Temple and Schur bounds for Mn₃Cu as a butterfly

Sites 1, 2, 4 are Mn²⁺ (s = 5/2); site 3 is Cu²⁺ (s = 1/2). H = Σ J Sᵢ·Sⱼ over 5 bonds (model values, cm⁻¹):
J = 20 on 2–3
J = 18 on 1–3
J = 2 on 1–2, 1–4, 2–4
Bound E(S), the lowest energy of total spin S, and find the ground state's spin.

Bounds are rounded outwards (lower ones down, upper ones up), and the terms of Schur's sum are rounded up. Errors and differences come from the printed numbers.

With S(…) summing spins, H is H₀ = 2 S₁·S₂ + 18 S(1,2)·S₃ + 2 S(1,2,3)·S₄ plus V = 2 S₂·S₃ − 2 S₃·S₄. If S(1,2) and S(1,2,3) have spins a and b, H₀ has Kambe's levels ε = −8 a(a+1) + 8 b(b+1) + S(S+1) − 33. Piece by piece,
  2 S₂·S₃ ≥ −2×(1/2)×(5/2 + 1) = −3.5
  −2 S₃·S₄ ≥ −2×(1/2)×(5/2) = −2.5
So V ≥ −3.5 − 2.5 = −6.

By Weyl, a sector's nth level is at least its nth ε − 6; ρ is this bound for n = 2. Its first Kambe state has ⟨H⟩ = η ≥ E, where each bond of V adds J × projection factors × the dot product of the groups it joins. V's squared elements w to other states follow from 6j symbols, and only nonzero ones are listed. Temple gives E ≥ η − Σw/(ρ − η) if η < ρ. The Schur complement gives E ≥ L if L < ρ and Σ w/(ε − 6 − L) ≤ η − L.

S = 2, 10 multiplets: (a, b) = (5, 9/2) at ε = −69, (4, 7/2) at −61, (3, 5/2) at −53, (2, 3/2) at −45, …
  η = −69 + 2×(1/2)×(−3) − 2×(−1/11)×(−55/4) = −74.5, and ρ = −67.
  To (4, 9/2) at 11: w = 2²×11/16 = 2.75
  Temple: E ≥ −74.5 − 2.75/7.5 ≥ −74.8667.
  Schur: L = −74.5346 works, as 2.75/79.5346 ≤ 0.03458 ≤ 0.0346.

S = 1, 6 multiplets: (a, b) = (4, 7/2) at ε = −65, (3, 5/2) at −57, (2, 3/2) at −49, (1, 3/2) at −17, …
  η = −65 + 2×(1/2)×(−5/2) − 2×(−1/9)×(−45/4) = −70, and ρ = −63.
  To (3, 7/2) at −1: w = 2²×5/4 = 5
  Temple: E ≥ −70 − 5/7 ≥ −70.7143.
  Schur: L = −70.0793 works, as 5/63.0793 ≤ 0.07927 ≤ 0.0793.

Diagonalization certifies −74.53046 ≤ E(2) ≤ −74.53045. Errors from that upper end, relative to η − E ≈ −74.5 + 74.53045 = 0.03045, with Schur and Ritz keeping the lowest Kambe states exactly:
  Weyl: ≥ −75 (1542%)
  Temple: ≥ −74.8667 (1104%)
  1 state: ≥ −74.5346 (14%), ≤ −74.5 (100%)
  2 to 5 states: ≥ −74.5347 (14%), ≤ −74.5000 (100%)
  9 states: ≥ −74.5347 (14%), ≤ −74.5000 (100%)
Schur's bound holds at every size, but need not rise with it.
Second-order perturbation theory, −74.5 − 2.75/80 ≈ −74.5344, is too low by 13% of η − E.

For other spins Weyl gives E(3) ≥ −69 from (5, 9/2), E(0) ≥ −65 from (3, 5/2), E(4) ≥ −61 from (5, 9/2), and no less for the rest. So S = 2 is lowest, by between −70.0793 + 74.53045 = 4.45115 and −70 + 74.53046 = 4.53046 cm⁻¹.